Testing a trial state with one node for a quadratic-plus-quartic potential on the line

(a) A particle on the line has H = −d²/dx² + V with V = x⁴/4 + x²/4 (ħ²/2m = 1). E₀ < E₁ < … are its levels among even states. By symmetry all formulas are written for x > 0. The state ψ = (x² − 2/3)φ with φ = e^(−x²/2) has as many nodes as the eigenfunction of E₁, and mean energy C. Prove or refute the claim E₁ ≤ C.
(b) As in (a), with V = x⁴/4 + x²/2.
(c) As in (a), with V = x⁴/4 + 2x², ψ = (x² − 1/2)φ and φ = e^(−x²).

Bounds are rounded outwards (lower ones down, upper ones up), and C is rounded towards E₁. Gaps and percentages come from the rounded numbers as printed.

(a) The variational principle covers the trial state only if it is orthogonal to the exact lowest state. Here ψ′/φ = 8x/3 − x³. Averaging over the normalized φ², ⟨xⁿ⁺²⟩/⟨xⁿ⟩ = (n + 1)/2, so ⟨x²⟩ = 1/2, ⟨x⁴⟩ = 3/4, ⟨x⁶⟩ = 15/8 and ⟨x⁸⟩ = 105/16. Then
  norm = ⟨x⁴ − 4x²/3 + 4/9⟩ = 3/4 − 2/3 + 4/9 = 19/36
  kinetic = ⟨x⁶ − 16x⁴/3 + 64x²/9⟩ = 15/8 − 4 + 32/9 = 103/72
  potential = ⟨x⁸/4 − x⁶/12 − 2x⁴/9 + x²/9⟩ = 105/64 − 5/32 − 1/6 + 1/18 = 791/576
so C = (103/72 + 791/576)/(19/36) = 85/16 > 5.312.

The harmonic potential V₀ = 25x²/16 has levels eₙ = (5/4)(4n + 1). Since
  V − V₀ + 7/4 = x⁴/4 − 21x²/16 + 7/4 = (1/4)(x² − 21/8)² + 7/256 ≥ 0
min–max gives E₁ ≥ 25/4 − 7/4 = 9/2.

A second Ritz value is always an upper bound. Take φ = e^(−2x²/3) and the orthogonal χ = (x² − 3/8)φ. Matrix elements are taken as (g, Hh) = ∫(g′h′ + Vgh). Averaging over the normalized φ², ⟨xⁿ⁺²⟩/⟨xⁿ⟩ = 3(n + 1)/8, so ⟨x²⟩ = 3/8, ⟨x⁴⟩ = 27/64, ⟨x⁶⟩ = 405/512 and ⟨x⁸⟩ = 8505/4096. Then
  (φ, Hφ) = ⟨x⁴/4 + 73x²/36⟩ = 27/256 + 73/96 = 665/768
  (φ, Hχ) = ⟨x⁶/4 + 557x⁴/288 − 329x²/96⟩ = 405/2048 + 1671/2048 − 329/256 = −139/512
  (χ, Hχ) = ⟨x⁸/4 + 265x⁶/144 − 5237x⁴/768 + 1609x²/256⟩ = 8505/16384 + 11925/8192 − 47133/16384 + 4827/2048 = 11919/8192
  ‖χ‖² = ⟨x⁴ − 3x²/4 + 9/64⟩ = 27/64 − 9/32 + 9/64 = 9/32
The Ritz values solve (E − 665/768)(E − 3973/768) = 19321/73728, so E₀ ≤ 773/256 − √((827/384)² + 19321/73728) < 0.806 and E₁ ≤ 773/256 + √((827/384)² + 19321/73728) < 5.234. That is less than C, so the claim is true here.

So 4.500 ≤ E₁ ≤ 5.234, a gap of 17% of the spacing E₁ − E₀ (4.38). Numerically (uncertified) E₁ ≈ 5.1793. On the same scale the lower bound misses it by 16%, and the upper by 1.2%.

(b) Here ψ′/φ = 8x/3 − x³. Averaging over the normalized φ², ⟨xⁿ⁺²⟩/⟨xⁿ⟩ = (n + 1)/2, so ⟨x²⟩ = 1/2, ⟨x⁴⟩ = 3/4, ⟨x⁶⟩ = 15/8 and ⟨x⁸⟩ = 105/16. Then
  norm = ⟨x⁴ − 4x²/3 + 4/9⟩ = 3/4 − 2/3 + 4/9 = 19/36
  kinetic = ⟨x⁶ − 16x⁴/3 + 64x²/9⟩ = 15/8 − 4 + 32/9 = 103/72
  potential = ⟨x⁸/4 + x⁶/6 − 5x⁴/9 + 2x²/9⟩ = 105/64 + 5/16 − 5/12 + 1/9 = 949/576
so C = (103/72 + 949/576)/(19/36) = 1773/304 > 5.832.

Let ξ = P exp(−∫W dx) have one node in x > 0. States that vanish at ξ's node form a subspace of codimension one, on which Barta's argument works on each side, so E₁ ≥ inf U with U = Hξ/ξ = V + W′ − W² + (2WP′ − P″)/P. W is chosen to cancel the pole, and primes mean d/dx. Take P = x² − 2/5 and W = 5x/4. Then
  2WP′ − P″ = 5x² − 2 = 5(x² − 2/5)
  V + W′ − W² = x⁴/4 − 17x²/16 + 5/4
  U = x⁴/4 − 17x²/16 + 25/4
  U − 128/25 = x⁴/4 − 17x²/16 + 113/100 = (1/4)(x² − 17/8)² + 7/6400 ≥ 0
so E₁ ≥ 128/25 = 5.12.

Take φ = e^(−2x²/3) and the orthogonal χ = (x² − 3/8)φ. Averaging over the normalized φ², ⟨xⁿ⁺²⟩/⟨xⁿ⟩ = 3(n + 1)/8, so ⟨x²⟩ = 3/8, ⟨x⁴⟩ = 27/64, ⟨x⁶⟩ = 405/512 and ⟨x⁸⟩ = 8505/4096. Then
  (φ, Hφ) = ⟨x⁴/4 + 41x²/18⟩ = 27/256 + 41/48 = 737/768
  (φ, Hχ) = ⟨x⁶/4 + 629x⁴/288 − 169x²/48⟩ = 405/2048 + 1887/2048 − 169/128 = −103/512
  (χ, Hχ) = ⟨x⁸/4 + 301x⁶/144 − 5381x⁴/768 + 809x²/128⟩ = 8505/16384 + 13545/8192 − 48429/16384 + 2427/1024 = 12999/8192
  ‖χ‖² = ⟨x⁴ − 3x²/4 + 9/64⟩ = 27/64 − 9/32 + 9/64 = 9/32
The Ritz values solve (E − 737/768)(E − 4333/768) = 10609/73728, so E₀ ≤ 845/256 − √((899/384)² + 10609/73728) < 0.930 and E₁ ≤ 845/256 + √((899/384)² + 10609/73728) < 5.673. That is less than C, so the claim is true here.

So 5.120 ≤ E₁ ≤ 5.673, a gap of 12% of the spacing E₁ − E₀ (4.71). Numerically (uncertified) E₁ ≈ 5.6398. On the same scale the lower bound misses it by 11%, and the upper by 0.70%.

(c) Here ψ′/φ = 3x − 2x³. Averaging over the normalized φ², ⟨xⁿ⁺²⟩/⟨xⁿ⟩ = (n + 1)/4, so ⟨x²⟩ = 1/4, ⟨x⁴⟩ = 3/16, ⟨x⁶⟩ = 15/64 and ⟨x⁸⟩ = 105/256. Then
  norm = ⟨x⁴ − x² + 1/4⟩ = 3/16 − 1/4 + 1/4 = 3/16
  kinetic = ⟨4x⁶ − 12x⁴ + 9x²⟩ = 15/16 − 9/4 + 9/4 = 15/16
  potential = ⟨x⁸/4 + 7x⁶/4 − 31x⁴/16 + x²/2⟩ = 105/1024 + 105/256 − 93/256 + 1/8 = 281/1024
so C = (15/16 + 281/1024)/(3/16) = 1241/192 < 6.464.

The harmonic potential V₀ = 25x²/9 has levels eₙ = (5/3)(4n + 1). Since
  V − V₀ + 49/81 = x⁴/4 − 7x²/9 + 49/81 = (1/4)(x² − 14/9)² ≥ 0
min–max gives E₁ ≥ 25/3 − 49/81 = 626/81. That exceeds C, so the claim is false.

Take φ = e^(−5x²/6) and the orthogonal χ = (x² − 3/10)φ. Averaging over the normalized φ², ⟨xⁿ⁺²⟩/⟨xⁿ⟩ = 3(n + 1)/10, so ⟨x²⟩ = 3/10, ⟨x⁴⟩ = 27/100, ⟨x⁶⟩ = 81/200 and ⟨x⁸⟩ = 1701/2000. Then
  (φ, Hφ) = ⟨x⁴/4 + 43x²/9⟩ = 27/400 + 43/30 = 1801/1200
  (φ, Hχ) = ⟨x⁶/4 + 1693x⁴/360 − 143x²/30⟩ = 81/800 + 5079/4000 − 143/100 = −59/1000
  (χ, Hχ) = ⟨x⁸/4 + 833x⁶/180 − 11413x⁴/1200 + 643x²/100⟩ = 1701/8000 + 7497/4000 − 102717/40000 + 1929/1000 = 28959/20000
  ‖χ‖² = ⟨x⁴ − 3x²/5 + 9/100⟩ = 27/100 − 9/50 + 9/100 = 9/50
The Ritz values solve (E − 1801/1200)(E − 9653/1200) = 3481/180000, so E₀ ≤ 1909/400 − √((1963/600)² + 3481/180000) < 1.498 and E₁ ≤ 1909/400 + √((1963/600)² + 3481/180000) < 8.048.

So 7.728 ≤ E₁ ≤ 8.048, a gap of 4.9% of the spacing E₁ − E₀ (6.53). Numerically (uncertified) E₁ ≈ 8.0277. On the same scale the lower bound misses it by 4.6%, and the upper by 0.31%.